Raising a lower bound a few operators at a time: one C–H σ bond and one lone pair of 1,3-dioxolane

1,3-dioxolane (C₃H₆O₂, SMILES C1COCO1, with its heavy atoms numbered from the left). Bond lengths in Å: C2–H9 1.09. We keep 4 electrons in 3 atom-centred combinations of RHF/6-31G* orbitals, and freeze the other 36. They are 1 = sp(O3), 2 = sp(C2→H9), 3 = s(H9).

Let a_p and b_p remove an up and a down electron from orbital p, and E_pq = a_p†a_q + b_p†b_q. Then H = Σ h_pq E_pq + ½ Σ (pq|rs) (E_pq E_rs − δ_qr E_ps) is defined by these rounded integrals, with h_pq = h_qp and (pq|rs) = (qp|rs) = (rs|pq). Any others are set to zero. That can drop small repulsion integrals. With that and the rounding, this H is only a model of the active space. Energies are in millihartree.
h11 = −2209, h22 = −1605, h33 = −1370, h12 = −28, h13 = −1, h23 = −441
(11|11) = 885, (11|22) = 304, (11|33) = 240, (22|22) = 816, (22|33) = 500, (33|33) = 813
(12|12) = 2, (23|23) = 15
(11|13) = 9, (11|23) = −3, (22|12) = −16, (22|13) = −4, (22|23) = 5, (33|12) = −9, (33|13) = −8, (33|23) = 28

E₀ is the lowest energy of this finite-basis H for N↑ = 2 up and N↓ = 2 down electrons. Write u_p = a_p†a_p and d_p = b_p†b_p for the occupations. ⟨H⟩ is linear in the moments, the expectation values of normal-ordered products, which make up the reduced density matrices (RDMs). As H is real, we can take the state to be real, so that a product and its adjoint have the same moment. We also average every state over exchanging up and down, so that ⟨d1⟩ = ⟨u1⟩ and so on. Minimizing ⟨H⟩ over all values of the moments that meet a chosen set of necessary conditions is a semidefinite program, and gives a lower bound (the variational 2-RDM method, or bootstrap).

The N-representability conditions that we impose are:
- Sum rules: ⟨(N↑ − 2)X⟩ = ⟨(N↓ − 2)X⟩ = 0, where X is 1, a_p†a_q or b_p†b_q.
- Products of occupations have the moments of some probability distribution over determinants. Any other moment has the box bounds ±0.5.
- The square O†O has ⟨O†O⟩ ≥ 0 for every real combination O of the operators in a chosen basis, so that their moment matrix ⟨A†B⟩ is positive semidefinite. It has a block for each way of changing N↑ and N↓, up to exchanging them: a†a (with b†b and 1), a†b, aa, ba, a†a†, a†b†, a and a†. Complete blocks give the P (pair), Q (hole pair) and G (particle–hole) conditions. With only two holes, Q alone would already be exact.

This H is small enough to diagonalize, so we do that first. To make a trial state, we take the main kets of the exact lowest state, and optimize and round their amplitudes. This trial state, which we don't normalize, gives an upper bound. In its kets, pq creates the singlet pair a_p†b_q† + a_q†b_p†, and pp creates a_p†b_p†.
ψ = 200|11 23⟩ + 190|11 22⟩ + 146|11 33⟩ − 9|13 22⟩ + 6|12 33⟩
Its energy is U ≈ −5634.244, and its correlation energy, counted from the determinant of its most occupied natural orbitals, is 14.3. The orbitals hold 2.00, 1.11 and 0.89 electrons. By the gap we mean U minus the lower bound, and by a gain or loss a rise or fall of the lower bound. We also solve with complete blocks beforehand, and use that bound and E₀ to judge our progress and decide when to stop.

We start with an empty basis. The bound is then −6011.

At each step we look for single operators or small groups that would rule out the current minimizer, and shortlist them, mainly by cheap estimates that use ψ. We try each candidate by solving again, and keep the one that raises the bound most per operator. Those that we show or work through are picked afterwards: the winner, and a sample that favours large gains and violations. Choices are made before rounding, and ties or very near ties are broken arbitrarily. Gains, losses and computed bounds follow from the rounded gaps, so a very small gain or loss shows as zero. Moments, matrix entries, weights and other diagnostics are each rounded from unrounded values, so they can disagree in the last digits, or show as zero when small. Numbers are computed in floating point unless they are called proved. Proved bounds are rounded outwards, and the windows between them come from the printed numbers, as do percentages. By the minimizer we mean the optimal moments, taken near their analytic centre if they aren't unique.

The dual solution is a certificate: it writes ⟨H⟩ as the bound plus nonnegative terms, such as weighted squares. A term's slack is its value in ψ, so the slacks add up to the gap and show where the bound, or ψ, falls short. In a tight certificate, an operator's square can therefore have a large weight only if the operator nearly annihilates ψ. A certificate's split into squares isn't unique, so squares that we quote in different places can come from different splits.

Step 1. The gap is 377. We try 22 candidates, and show 12.
(a) The minimizer has ⟨u3a1†a2⟩ = 0.5 (0.02 in ψ; coefficient −36 in ⟨H⟩, counting every term with this moment), ⟨u3⟩ = 0.5, ⟨u1u3⟩ = 0.5 and ⟨u2u3⟩ = 0. For O = a1†a3 + 0.6 a2†a3,
⟨O†O⟩ = [⟨u3⟩ − ⟨u1u3⟩] + 0.36[⟨u3⟩ − ⟨u2u3⟩] − 1.2⟨u3a1†a2⟩ = 0.00 + 0.18 − 0.60 = −0.42, against 0.14 in ψ.
Adding a1†a3 and a2†a3 would constrain ⟨u3a1†a2⟩, whose box-bound term has slack 36. They gain 88.
(b) The minimizer has ⟨d1a1†a3⟩ = −0.5 (−0.02 in ψ; coefficient 36 in ⟨H⟩), ⟨a1†a3⟩ = 0.25 (−0.02 in ψ; coefficient −4 in ⟨H⟩), ⟨u1⟩ = 1, ⟨u1d1⟩ = 1 and ⟨u1d3⟩ = 0.5. For O = a1†b1† + a3†b1†,
⟨O†O⟩ = [1 − 2⟨u1⟩ + ⟨u1d1⟩] + [1 − ⟨u1⟩ − ⟨u3⟩ + ⟨u1d3⟩] + 2[⟨d1a1†a3⟩ − ⟨a1†a3⟩] = 0.00 + 0.00 − 1.50 = −1.50, against less than 0.01 in ψ.
Adding a1†b1† and a3†b1† would constrain ⟨d1a1†a3⟩, whose box-bound term has slack 12. They gain 39.
Gains from other candidates: a1†a2 and u3 → 88; b1†b3 and b2†b3 → 88; a1†b1 and a1†b3 → 39; a1†b2, a2†b2 and a3†b2 → 86; a2†b2 and a3†b2 → 41; a3a1 and a3a2 → 88; b2a2 and b3a2 → 41; b2a2 and b2a3 → 41; a1†b1† and a1†b3† → 39; a2†b3† and a3†b3† → 41.
We keep a1†a3 and a2†a3. To see why a1†a3 and a2†a3 go together, note that a1†a3|13 22⟩ = a2†a3|11 23⟩. These kets have amplitudes −9 and 200 in ψ, so they cancel in a1†a3 + 0.045 a2†a3. Its square averages to 0.0000029 in ψ, against 0.00085 for a1†a3 alone. The new certificate has a2†a3 in the square of a1†a3 + 0.07 a2†a3, with weight 1568.

Step 2. The gap is 288.6. We try 22 candidates, and show 14.
Terms with most slack, taking at most one from each block: 418⟨u1u3d1d3⟩ has 65; 211⟨u1u2d1d2⟩ has 55.
(a) The minimizer has ⟨d2a1†a3⟩ = 0.5 (−0.01 in ψ; coefficient −16 in ⟨H⟩), ⟨u2⟩ = 0.50, ⟨u3⟩ = 0.5 and ⟨u1u3⟩ = 0.50. For O = a1†a3 − 0.6 d2,
⟨O†O⟩ = [⟨u3⟩ − ⟨u1u3⟩] + 0.36⟨u2⟩ − 1.2⟨d2a1†a3⟩ = 0.00 + 0.18 − 0.60 = −0.42, against 0.22 in ψ.
Adding d2 would constrain ⟨d2a2†a3⟩ and ⟨d2a1†a3⟩, whose box-bound terms have slack 21 + 13 = 34. It gains 13.8.
(b) The minimizer has ⟨d3a1†a3⟩ = 0.5 (−0.01 in ψ; coefficient −32 in ⟨H⟩). For O = a1†a3 − 0.6 d3,
⟨O†O⟩ = [⟨u3⟩ − ⟨u1u3⟩] + 0.36⟨u3⟩ − 1.2⟨d3a1†a3⟩ = 0.00 + 0.18 − 0.60 = −0.42, against 0.17 in ψ.
Adding d3 would constrain ⟨d3a1†a3⟩, whose box-bound term has slack 21. It gains 20.8.
Gains from other candidates: u2 → 14.6; d1 → 12.0; a1†b1 and a1†b3 → 39.0; a2†b2 and a3†b2 → 40.5; a3†b2 and a3†b3 → 40.5; b2a2 and b3a2 → 39.6; b2a2 and b2a3 → 39.6; a1†b1† and a1†b2† → 19.1; a1†b1† and a1†b3† → 39.0; a1†b1†, a1†b3† and a3†b1† → 39.0; a1†b1† and a3†b1† → 39.0; a2†b3† and a3†b3† → 41.1.
We keep d3, which counts the down electrons in s(H9).

In tables, O combines the new operators, and perhaps some already in the basis, so that its square has a negative average at the minimizer.

Step 3. The gap is 267.8. We try 22 candidates, and show 10.
The off-diagonal moments that lower the minimizer's energy most, relative to ψ, are ⟨d2a1†a2⟩ = 0.5 (0.01 in ψ; coefficient −64 in ⟨H⟩), ⟨d3a2†a3⟩ = 0 (0.21 in ψ; coefficient 112 in ⟨H⟩) and ⟨a2†b3†b2a3⟩ = −0.5 (0.29 in ψ; coefficient 30 in ⟨H⟩).
The minimizer has ⟨d1a1†a3⟩ = −0.5 (−0.02 in ψ; coefficient 36 in ⟨H⟩), ⟨u1⟩ = 1.00, ⟨u3⟩ = 0.5, ⟨u1d1⟩ = 0.99, ⟨u1d3⟩ = 0.5 and ⟨a1†a3⟩ = 0.00. For O = a1†b1 − a1†b3,
⟨O†O⟩ = [⟨u1⟩ − ⟨u1d1⟩] + [⟨u3⟩ − ⟨u1d3⟩] − 2[⟨a1†a3⟩ − ⟨d1a1†a3⟩] = 0.01 + 0.00 − 1.00 = −0.99, against less than 0.01 in ψ.
Adding a1†b1 and a1†b3 would constrain ⟨d1a1†a3⟩, whose box-bound term has slack 12. They gain 26.2.
Other candidates:
add | O | ⟨O†O⟩ | in ψ | gain
u2 | u2 − 0.7 a2†a3 − 0.7 d3 | −0.41 | 0.11 | 48.1
d1, d2 | a1†a3 − 0.7 d2 + 0.5 d1 | −1.1 | 0.13 | 26.3
d2 | a1†a3 − 0.6 d2 | −0.42 | 0.22 | 13.9
b2†b3 | a1†a3 + 0.8 a2†a3 + 0.8 b2†b3 | −0.057 | 0.89 | 0.1
b3†b2 | b3†b2 + 0.7 a2†a3 − 0.7 d3 | −0.41 | 0.38 | 14.9
a2†b2, a3†b2 | a3†b2 + 0.6 a2†b2 | −0.42 | 0.036 | 41.9
b2a2, b2a3 | b2a2 − 0.6 b2a3 | −0.41 | 0.037 | 41.3
a1†b1†, a1†b3† | a1†b1† + a1†b3† | −1.0 | <0.01 | 26.2
a1†b1†, a3†b1† | a1†b1† + a3†b1† | −1.0 | <0.01 | 26.2
We keep u2, which counts the up electrons in sp(C2→H9). The operator u2 − 1.1 a2†a3 takes an electron from the antibonding combination of sp(C2→H9) and s(H9), φ2 − 1.1φ3 (where φ_p is orbital p), which holds only 0.009 up electrons. So its square averages to only 0.019 in ψ, against 0.55 for u2 alone. The new certificate has u2 in the square of u2 − 0.95 a2†a3 − 0.05 d3 − 0.03 a1†a3, with weight 913, and its cross terms with u2 supply all of the coefficient −1764 of ⟨a2†a3⟩ in ⟨H⟩.

Step 4. The gap is 219.7. We try 23 candidates, and show 11.
(a) The minimizer has ⟨d3a2†a3⟩ = 0.50 (0.21 in ψ; coefficient 112 in ⟨H⟩), ⟨u2d3⟩ = 0.5 (0.29 in ψ), ⟨u2⟩ = 0.50, ⟨u3⟩ = 0.5 and ⟨u2u3⟩ = 0.00. For O = d3 − 0.7 u2 − 0.7 a3†a2,
⟨O†O⟩ = ⟨u3⟩ + 0.49⟨u2⟩ + 0.49[⟨u2⟩ − ⟨u2u3⟩] − 1.4⟨u2d3⟩ − 1.4⟨d3a2†a3⟩ = 0.50 + 0.25 + 0.25 − 0.70 − 0.70 = −0.40, against 0.28 in ψ.
Adding a3†a2 gains 55.0.
(b) The minimizer has ⟨d2a1†a3⟩ = 0.47 (−0.01 in ψ; coefficient −16 in ⟨H⟩) and ⟨u1u3⟩ = 0.50. For O = b1†b3 − 0.6 u2,
⟨O†O⟩ = [⟨u3⟩ − ⟨u1u3⟩] + 0.36⟨u2⟩ − 1.2⟨d2a1†a3⟩ = 0.00 + 0.18 − 0.56 = −0.38, against 0.22 in ψ.
Adding b1†b3 gains 24.3.
(c) The minimizer has ⟨d2a1†a2⟩ = 0.5 (0.01 in ψ; coefficient −64 in ⟨H⟩) and ⟨u1u2⟩ = 0.5. For O = b1†b2 − 0.6 u2,
⟨O†O⟩ = [⟨u2⟩ − ⟨u1u2⟩] + 0.36⟨u2⟩ − 1.2⟨d2a1†a2⟩ = 0.00 + 0.18 − 0.60 = −0.42, against 0.18 in ψ.
Adding b1†b2 would constrain ⟨d2a1†a2⟩, whose box-bound term has slack 14. It gains 14.2.
Gains from other candidates: a1†a2, d1 and d2 → 56.8; a1†a2 and b1†b2 → 34.1; b3†b2 → 45.9; a1†b1 and a1†b3 → 24.4; b3a2 and b3a3 → 101.2; a1†b1† and a1†b3† → 24.4; a1†b1† and a3†b1† → 24.4; a1†b2†, a2†b1† and a2†b2† → 16.2.
We keep a3†a2, which moves an electron from sp(C2→H9) to s(H9).

Step 5. The gap is 164.7. We try 24 candidates, and show 9.
Off the diagonal, the energy is lowered most by ⟨d2a1†a2⟩ = 0.5 (0.01 in ψ; coefficient −64 in ⟨H⟩), ⟨a2†b3†b2a3⟩ = −0.5 (0.29 in ψ; coefficient 30 in ⟨H⟩) and ⟨a2†b2†b3a3⟩ = −0.5 (0.20 in ψ; coefficient 30 in ⟨H⟩).
The minimizer has ⟨u3d3⟩ = 0.02 (0.16 in ψ), ⟨d3a2†a3⟩ = 0.31 (0.21 in ψ; coefficient 112 in ⟨H⟩), ⟨u3⟩ = 0.40 (0.45 in ψ), ⟨u2⟩ = 0.60, ⟨u2u3⟩ = 0.00 and ⟨a2†a3⟩ = 0.49. For O = a3†a2 − u3 − 0.6 d3,
⟨O†O⟩ = [⟨u2⟩ − ⟨u2u3⟩] + 1.36⟨u3⟩ − 2⟨a2†a3⟩ − 1.2⟨d3a2†a3⟩ + 1.2⟨u3d3⟩ = 0.600 + 0.544 − 0.980 − 0.372 + 0.024 = −0.184, against 0.12 in ψ.
Adding u3 gains 58.1.
Other candidates:
add | O | ⟨O†O⟩ | in ψ | gain
d1 | a1†a3 + 0.4 d1 | −0.24 | 0.14 | 79.5
d1, d2 | a1†a3 − 0.7 d2 + 0.6 d1 | −1.1 | 0.16 | 82.9
d2 | a1†a3 − 0.5 d2 | −0.32 | 0.15 | 78.5
b3†b2 | a2†a3 + b3†b2 − d3 | −1.2 | 0.45 | 61.8
a1†b1, a1†b3 | a1†b1 − a1†b3 | −1.0 | <0.01 | 24.6
b3a2, b3a3 | b3a3 − 0.6 b3a2 | −0.21 | 0.005 | 51.9
a1†b1†, a1†b2† | a1†b1† + a1†b2† | −1.0 | <0.01 | 18.6
a1†b1†, a3†b1† | a1†b1† + a3†b1† | −1.0 | <0.01 | 24.6
We keep d1, which counts the down electrons in sp(O3).

Step 6. The gap is 85.2. We try 22 candidates, and show 7.
Terms with most slack: 30(0.5 + ⟨a2†b3†b2a3⟩) has 24; 30(0.5 + ⟨a2†b2†b3a3⟩) has 21.
(a) The minimizer has ⟨a2†b3†b2a3⟩ = −0.5 (0.29 in ψ; coefficient 30 in ⟨H⟩), ⟨u1⟩ = 1.00, ⟨u3⟩ = 0.45, ⟨u2u3⟩ = 0.00, ⟨u1a2†a3⟩ = 0.49 and ⟨d1a2†a3⟩ = 0.49. For O = a2†a3 + b2†b3 − 0.7 d1,
⟨O†O⟩ = 2[⟨u3⟩ − ⟨u2u3⟩] + 0.49⟨u1⟩ + 2⟨a2†b3†b2a3⟩ − 1.4⟨d1a2†a3⟩ − 1.4⟨u1a2†a3⟩ = 0.90 + 0.49 − 1.00 − 0.69 − 0.69 = −0.99, against 0.59 in ψ.
Adding b2†b3 would constrain ⟨a2†b3†b2a3⟩ and ⟨a2†b2†b3a3⟩, whose box-bound terms have slack 24 + 21 = 45. It gains 44.9.
(b) The minimizer has ⟨d1a1†a2⟩ = −0.5 (0.02 in ψ; coefficient 0 in ⟨H⟩). For A = a1†b1† and B = a2†b1†,
⟨A†A⟩ = 1 − 2⟨u1⟩ + ⟨u1d1⟩ = 0
⟨A†B⟩ = −⟨a1†a2⟩ + ⟨d1a1†a2⟩ = −0.54, ⟨B†B⟩ = 1 − ⟨u1⟩ − ⟨u2⟩ + ⟨u1d2⟩ = 0
So O = A + B has ⟨O†O⟩ = −1.1, against less than 0.01 in ψ.
Adding a1†b1† and a2†b1† would constrain ⟨d1a1†a2⟩, whose box-bound term has slack 19. They gain 19.4.
Gains from other candidates: b1†b2 → 14.7; b3†b2 → 43.8; a1†b1 and a1†b2 → 19.3; a1†b1, a1†b2 and a2†b2 → 34.5; a1†b1†, a1†b2† and a2†b1† → 21.4.
We keep b2†b3, which moves an electron from s(H9) to sp(C2→H9). The new certificate has b2†b3 in the square of d1 − 0.53 a2†a3 − 0.53 a3†a2 − 0.51 b2†b3 + …, with weight 56, and its cross terms with b2†b3 supply all of the coefficient 30 of ⟨a2†b3†b2a3⟩ in ⟨H⟩.

Step 7. The gap is 40.3. We try 22 candidates, and show 8.
Terms with most slack: 36(0.5 + ⟨d1a1†a2⟩) has 19; 28(0.5 − ⟨d2a1†a2⟩) has 14.
(a) The minimizer has ⟨d1a1†a2⟩ = −0.5 (0.02 in ψ; coefficient 0 in ⟨H⟩), ⟨u1⟩ = 1.00, ⟨u3⟩ = 0.45, ⟨u1u2⟩ = 0.55, ⟨u1u3⟩ = 0.44, ⟨u2u3⟩ = 0.00, ⟨u1a2†a3⟩ = 0.49, ⟨d3a1†a2⟩ = 0.09 and ⟨a1†b2†b3a2⟩ = 0. For O = d1 + 0.9 a2†a1 − 0.8 b2†b3 − 0.8 d3,
⟨O†O⟩ = ⟨u1⟩ + 0.81[⟨u1⟩ − ⟨u1u2⟩] + 0.64[⟨u3⟩ − ⟨u2u3⟩] + 0.64⟨u3⟩ + 1.8⟨d1a1†a2⟩ − 1.6⟨u1a2†a3⟩ − 1.6⟨u1u3⟩ − 1.44⟨a1†b2†b3a2⟩ − 1.44⟨d3a1†a2⟩ = 1.94 (diagonal) − 2.52 (cross terms) = −0.58, against 0.45 in ψ.
Adding a2†a1 would constrain ⟨d1a1†a2⟩, whose box-bound term has slack 18.7. It gains 33.8.
(b) The minimizer has ⟨d1a1†a2⟩ = −0.5 (0.02 in ψ; coefficient 0 in ⟨H⟩). For A = a1†b1† and B = a2†b1†,
⟨A†A⟩ = 1 − 2⟨u1⟩ + ⟨u1d1⟩ = 0
⟨A†B⟩ = −⟨a1†a2⟩ + ⟨d1a1†a2⟩ = −0.55, ⟨B†B⟩ = 1 − ⟨u1⟩ − ⟨u2⟩ + ⟨u1d2⟩ = 0
So O = A + B has ⟨O†O⟩ = −1.1, against less than 0.01 in ψ.
Adding a1†b1† and a2†b1† would constrain ⟨d1a1†a2⟩, whose box-bound term has slack 18.7. They gain 19.5.
(c) The minimizer has ⟨d2a1†a2⟩ = 0.5 (0.01 in ψ; coefficient −64 in ⟨H⟩) and ⟨u2⟩ = 0.56. For O = a1†a2 − 0.6 d2,
⟨O†O⟩ = [⟨u2⟩ − ⟨u1u2⟩] + 0.36⟨u2⟩ − 1.2⟨d2a1†a2⟩ = 0.01 + 0.20 − 0.60 = −0.39, against 0.18 in ψ.
Adding a1†a2 and d2 would constrain ⟨d1a1†a2⟩ and ⟨d2a1†a2⟩, whose box-bound terms have slack 18.7 + 13.6 = 32.3. They gain 34.8, and separately they gain 32.7 and 2.5.
Gains from other candidates: a1†a2 → 32.7; a1†a2 and b1†b2 → 34.7; b1†b2 → 15.1; a1†b1, a1†b2 and a2†b2 → 34.5; a1†b1† and a1†b2† → 19.5.
We keep a2†a1, which moves an electron from sp(O3) to sp(C2→H9).

Step 8. The gap is 6.52. We try 22 candidates, and show 7.
Terms with most slack: 4.0(0.5 + ⟨a1†b2†b1a2⟩) has 2.0; 4.0(0.5 + ⟨a1†b1†b2a2⟩) has 2.0; the square of u2 − 0.67 d1 + 0.58 a3†a2 − 0.41 a2†a3 + … with weight 654 has 1.4.
Off the diagonal, the energy is lowered most by ⟨a1†b2†b1a2⟩ = −0.5 (0.00 in ψ; coefficient 4 in ⟨H⟩), ⟨a1†b1†b2a2⟩ = −0.5 (0.00 in ψ; coefficient 4 in ⟨H⟩), ⟨d3a2†a3⟩ = 0.202 (0.213 in ψ; coefficient 112 in ⟨H⟩) and ⟨d3a1†a2⟩ = 0.038 (0.006 in ψ; coefficient −36 in ⟨H⟩).
add | O | ⟨O†O⟩ | in ψ | gain
a1†a2 | a1†a2 + 0.5 d1 − 0.5 b2†b3 − 0.5 d3 | −0.028 | 0.010 | 0.11
a1†a2, b1†b2 | a1†a2 + b1†b2 | −1.0 | <0.01 | 4.14
b1†b2 | b1†b2 + 0.7 a2†a1 | −0.48 | 0.22 | 2.01
b2†b1 | a2†a1 + b2†b1 | −0.11 | 0.89 | 0.42
a1†b1, a2†b2 | a1†b1 − 0.7 a2†b2 | −0.55 | 0.14 | 1.91
a1†b1†, a2†b2† | a1†b1† + 0.9 a2†b2† | −0.78 | 0.13 | 2.00
a1†b2†, a2†b1† | a1†b2† + a2†b1† | −1.0 | <0.01 | 2.00
We keep a1†a2 and b1†b2. Since a1†a2 puts an electron into the nearly full sp(O3), it nearly annihilates ψ, and its square averages to only 0.0008 there. The new certificate has a1†a2 in the square of a1†a2 − 0.75 a1†a3 + 0.15 u2 − 0.09 b2†b3 + …, with weight 268, and its cross terms with a1†a2 supply −399 of the coefficient −1764 of ⟨a2†a3⟩ in ⟨H⟩.

If a square averages to −v at the minimizer, forcing it up to zero should raise the bound by about kv²/2, where k is its stiffness. A new operator often gains more than that, since it allows other squares too. One extra solve gives the stiffness of every square: 1/k = gᵀ(∇²Φ)⁻¹g, where g is the gradient of that average with respect to the independent moments, and Φ = −μ Σ log det is the interior-point solver's barrier, summed over the blocks and scalar inequalities, at the central path's point with μ = gap/200. These estimates can be a poor guide, so we leave them out at steps where box bounds account for much of the gap, and out of a step's table, or its set of worked examples, if that has an estimate far above the gap.

Step 9. The gap is 2.375. We try 22 candidates, and show 9.
(a) The minimizer has ⟨d1a2†a3⟩ = 0.493 (0.488 in ψ; coefficient −12 in ⟨H⟩). For A = d1, B = a2†a3, C = a3†a2 and D = 1,
⟨A†A⟩ = ⟨u1⟩ = 0.9979
⟨A†B⟩ = ⟨d1a2†a3⟩ = 0.4931, ⟨B†B⟩ = ⟨u3⟩ − ⟨u2u3⟩ = 0.4436
⟨A†C⟩ = ⟨d1a2†a3⟩ = 0.4931, ⟨B†C⟩ = 0, ⟨C†C⟩ = ⟨u2⟩ − ⟨u2u3⟩ = 0.554
⟨A†D⟩ = ⟨u1⟩ = 0.9979, ⟨B†D⟩ = ⟨a2†a3⟩ = 0.4882, ⟨C†D⟩ = ⟨a2†a3⟩ = 0.4882, ⟨D†D⟩ = 1
So O = A − 0.4B − 0.3C − 0.64D has ⟨O†O⟩ = −0.0019, against 0.0053 in ψ.
Adding the constant would give the enlarged matrix the lowest eigenvalue −0.0024, whose eigenvector's square has stiffness 31000, which suggests a gain of 0.089. It gains 1.345.
(b) The minimizer has ⟨u3a1†a2⟩ = 0.031 (0.019 in ψ; coefficient −36 in ⟨H⟩), ⟨a1†b3†b2a3⟩ = −0.022 (−0.013 in ψ; coefficient 0 in ⟨H⟩), ⟨u3⟩ = 0.4457, ⟨u1u3⟩ = 0.4436, ⟨u2u3⟩ = 0.00 and ⟨a1†b3†b1a3⟩ = 0. For O = a1†a3 + 0.7 b1†b3 + 0.1 a2†a3,
⟨O†O⟩ = 1.49[⟨u3⟩ − ⟨u1u3⟩] + 0.01[⟨u3⟩ − ⟨u2u3⟩] + 1.4⟨a1†b3†b1a3⟩ − 0.2⟨u3a1†a2⟩ + 0.14⟨a1†b3†b2a3⟩ = 0.00313 + 0.00446 + 0.00000 − 0.00620 − 0.00308 = −0.00169, against 0.00083 in ψ.
Adding b1†b3 would give eigenvalue −0.0061 and stiffness 0.24, so we expect less than 0.001. It gains 0.025.
Gains from other candidates: u1 → 1.187; b2†b1 → 0.466; d2 → 1.345; b3†b2 → 0.260; a1†b2 and a1†b3 → 0.160; a1†b3 and a2†b2 → 0.484; a2†b1† and a3†b2† → 0.543.
We keep the constant.

Step 10. The gap is 1.030. We try 22 candidates, and show 9.
Terms with most slack: the square of u2 + 0.69 a3†a2 − 0.47 a1†a2 − 0.79 + … with weight 149 has 0.94.
(a) The minimizer has ⟨u2d3⟩ = 0.2949 (0.2914 in ψ), ⟨d3a2†a3⟩ = 0.2149 (0.2125 in ψ; coefficient 112 in ⟨H⟩), ⟨u3⟩ = 0.4459 and ⟨u3d3⟩ = 0.151. For O = a2†b3 + 0.7 a3†b3,
⟨O†O⟩ = [⟨u3⟩ − ⟨u2d3⟩] + 0.49[⟨u3⟩ − ⟨u3d3⟩] − 1.4⟨d3a2†a3⟩ = 0.1510 + 0.1445 − 0.3009 = −0.0054, against 0.00026 in ψ.
Adding a2†b3 and a3†b3 would give eigenvalue −0.0037 and stiffness 15000, so we expect 0.10. They gain 0.100.
(b) The minimizer has ⟨a2†b2†b3a3⟩ = 0.181 (0.202 in ψ; coefficient 30 in ⟨H⟩) and ⟨d2a2†a3⟩ = 0.272 (0.276 in ψ; coefficient 20 in ⟨H⟩). For A = a2†b3†, B = a2†b2† and C = a3†b3†,
⟨A†A⟩ = 1 − ⟨u2⟩ − ⟨u3⟩ + ⟨u2d3⟩ = 0.294
⟨A†B⟩ = −⟨a2†a3⟩ + ⟨d2a2†a3⟩ = −0.215, ⟨B†B⟩ = 1 − 2⟨u2⟩ + ⟨u2d2⟩ = 0.151
⟨A†C⟩ = −⟨a2†a3⟩ + ⟨d3a2†a3⟩ = −0.272, ⟨B†C⟩ = ⟨a2†b2†b3a3⟩ = 0.181, ⟨C†C⟩ = 1 − 2⟨u3⟩ + ⟨u3d3⟩ = 0.259
So O = A + 0.8B + 0.5C has ⟨O†O⟩ = −0.016, against 0.0010 in ψ.
Adding a2†b2†, a2†b3† and a3†b3† would give eigenvalue −0.0087 and stiffness 50000, so we expect 1.9, except that a gain can't exceed the gap. They gain 0.987.
(c) The minimizer has ⟨a2†b3†b2a3⟩ = 0.272 (0.291 in ψ; coefficient 30 in ⟨H⟩) and ⟨u2d3⟩ = 0.2949 (0.2914 in ψ). For A = a2†b3, B = a2†b2 and C = a3†b3,
⟨A†A⟩ = ⟨u3⟩ − ⟨u2d3⟩ = 0.151
⟨A†B⟩ = ⟨a2†a3⟩ − ⟨d2a2†a3⟩ = 0.215, ⟨B†B⟩ = ⟨u2⟩ − ⟨u2d2⟩ = 0.294
⟨A†C⟩ = −⟨d3a2†a3⟩ = −0.215, ⟨B†C⟩ = −⟨a2†b3†b2a3⟩ = −0.272, ⟨C†C⟩ = ⟨u3⟩ − ⟨u3d3⟩ = 0.295
So O = A − 0.4B + 0.4C has ⟨O†O⟩ = −0.012, against 0.0015 in ψ.
Adding a2†b2, a2†b3 and a3†b3 would give eigenvalue −0.010 and stiffness 4700, so we expect 0.24. They gain 0.210.
Gains from other candidates: a3†a1 → 0.024; b3†b2 → 0.034; a2†b2, a2†b3 and a3†b2 → 0.927; b2a2, b3a2 and b3a3 → 0.580; a2†b2†, a2†b3† and a3†b2† → 0.199; a2†b2† and a3†b2† → 0.101.
We keep a2†b2†, a2†b3† and a3†b3†. The operator a2†b3† + 0.9 a3†b3† puts an electron into the bonding combination of sp(C2→H9) and s(H9), φ2 + 0.9φ3, which already holds 0.99 up electrons. So its square averages to only 0.0061 in ψ, against 0.29 for a2†b3† alone. The new certificate has a2†b3† in the square of a2†b3† + 0.66 a2†b2† + 0.55 a3†b3†, with weight 213, and its cross terms with a2†b3† supply −515 of the coefficient −1764 of ⟨a2†a3⟩ in ⟨H⟩.

With 14 operators added, the bound is −5634.287 and the gap is 0.043. We stop here, because little is left to gain in this way.

To judge what completing one block would gain, we can add up kv²/2 over the negative eigenvectors that it would have at the last minimizer:
block | lowest eigenvalue | Σ kv²/2 | gain
a†a | −0.0059 | <0.001 | 0.039
a†b | −0.0063 | <0.001 | 0.039
aa | 0 | 0 | 0.000
ba | −0.0037 | <0.001 | 0.035
a†a† | 0 | 0 | 0.000
a†b† | −0.0088 | <0.001 | 0.039
Completing every block, which gives all of P, Q and G, would leave a gap of 0.004. Adding the T1 and T2 conditions as well, ⟨O†O + OO†⟩ ≥ 0 for every cubic O, would leave 0.004.

To see which of the first 9 choices still matter, we take each out of the final basis in turn:
operators | gain when added | loss if removed now
a1†a3, a2†a3 | 88 | 57.0
d3 | 20.8 | 14.10
u2 | 48.1 | 6.15
a3†a2 | 55.0 | 4.76
d1 | 79.5 | 25.19
b2†b3 | 44.9 | 23.80
a2†a1 | 33.8 | 2.098
a1†a2, b1†b2 | 4.14 | 5.24
1 | 1.345 | 0.365

Call an orbital full if it holds over 1.5 electrons in ψ, empty if under 0.5, and otherwise half-full. This is what the bound loses when a whole class of operators is taken out of the basis, leaving aside the constant and any linear operators:
takes electrons from | puts them into | operators | loss
half-full | full | 3 | 65.3
full | half-full | 1 | 2.098
half-full | half-full | 5 | 161.3
full | full | 1 | 25.19
– | half-full, half-full | 3 | 0.987

For a proof in whole numbers, we take the conditions that we chose, and leave out operators or split blocks wherever that loses little. We then search for whole numbers near their sum-of-squares certificate for 40⟨H⟩, by lattice reduction and simulated annealing. Each Gram matrix Z below is given by its lower triangle. It is positive semidefinite, since in Gaussian elimination every pivot is positive, and so Σ Z_AB ⟨A†B⟩ ≥ 0.

u2: 56210
b1†b2: −962 37042
a1†a3: 1190 0 28188
a2†a3: −28675 714 812 15635
a3†a2: 25770 −51 696 −12669 12062
a1†a2: 882 80 1344 428 514 11634
1: −24548 1066 −1716 12198 −11382 −871 10890
d3: −13785 −862 −320 5706 −7011 −659 6364 5322
b2†b3: −4196 561 0 600 −2712 −714 2266 3246 2931
d1: 3045 −1440 1040 −600 1857 361 −1672 −2026 −1786 1190
a2†a1: −1190 80 0 632 −533 0 513 257 51 −43 26
Pivots: 56210, 37026, 28163, 934, 8.7, 175, 23, 0.75, 0.03, 0.01, 0.01

a2†b3†: 9226
a2†b2†: 6093 4046
a3†b3†: 5042 3312 2770
Pivots: 9226, 22, 0.17

Sum rules: (N↑ − 2)(1908 a1†a2 − 728 a1†a3 + 5780 a2†a3 − 636 b1†b2 − 640 b1†b3 − 2994 b2†b3)
Subtract the averages of all these from 40⟨H⟩. For example, these coefficients of 40⟨H⟩ split as follows:
⟨a1†a2⟩: −4480 = −3844 (a†a) − 636 (sum rules)
⟨a2†a3⟩: −70560 = −48498 (a†a) − 22270 (a†b†) + 208 (sum rules)
⟨u1a2†a3⟩: −480 = −6260 (a†a) + 5780 (sum rules)
⟨d1a2†a3⟩: −480 = 2514 (a†a) − 2994 (sum rules)
⟨d2a2†a3⟩: 800 = −8392 (a†a) + 12186 (a†b†) − 2994 (sum rules)
⟨a2†b3†b2a3⟩: 1200 = 1200 (a†a)
⟨a2†b2†b3a3⟩: 1200 = −5424 (a†a) + 6624 (a†b†)
⟨d3a2†a3⟩: 4480 = −2610 (a†a) + 10084 (a†b†) − 2994 (sum rules)
The part of the remainder that has only occupations is −26932 − 174592⟨u1⟩ − 178934⟨u2⟩ − 159638⟨u3⟩ + 72862⟨u1u2⟩ + 51440⟨u1u3⟩ + 35400⟨u1d1⟩ + 18230⟨u1d2⟩ + 19200⟨u1d3⟩ + 69428⟨u2u3⟩ + 28594⟨u2d2⟩ + 58344⟨u2d3⟩ + 29750⟨u3d3⟩.
Its values on determinants, each averaged with its image under the exchange of up and down, are −225372 on u1u2d1d2, −225372 on u1u2d1d3, −225372 on u1u3d1d3, −225355 on u1u2d2d3, −225262 on u1u3d2d3 and −179388 on u2u3d2d3.
Every other moment cancels.
So E₀ ≥ −225372/40. The computed bound was −5634.287, so this shorter proof gives up 0.013.

With the trial state, we have proved −5634.300 ≤ E₀ ≤ −5634.244, a window of 0.056, or 0.39% of ψ's correlation energy. Our earlier diagonalization gave E₀ ≈ −5634.248, so the lower bound is off by 0.052 and the upper by 0.004.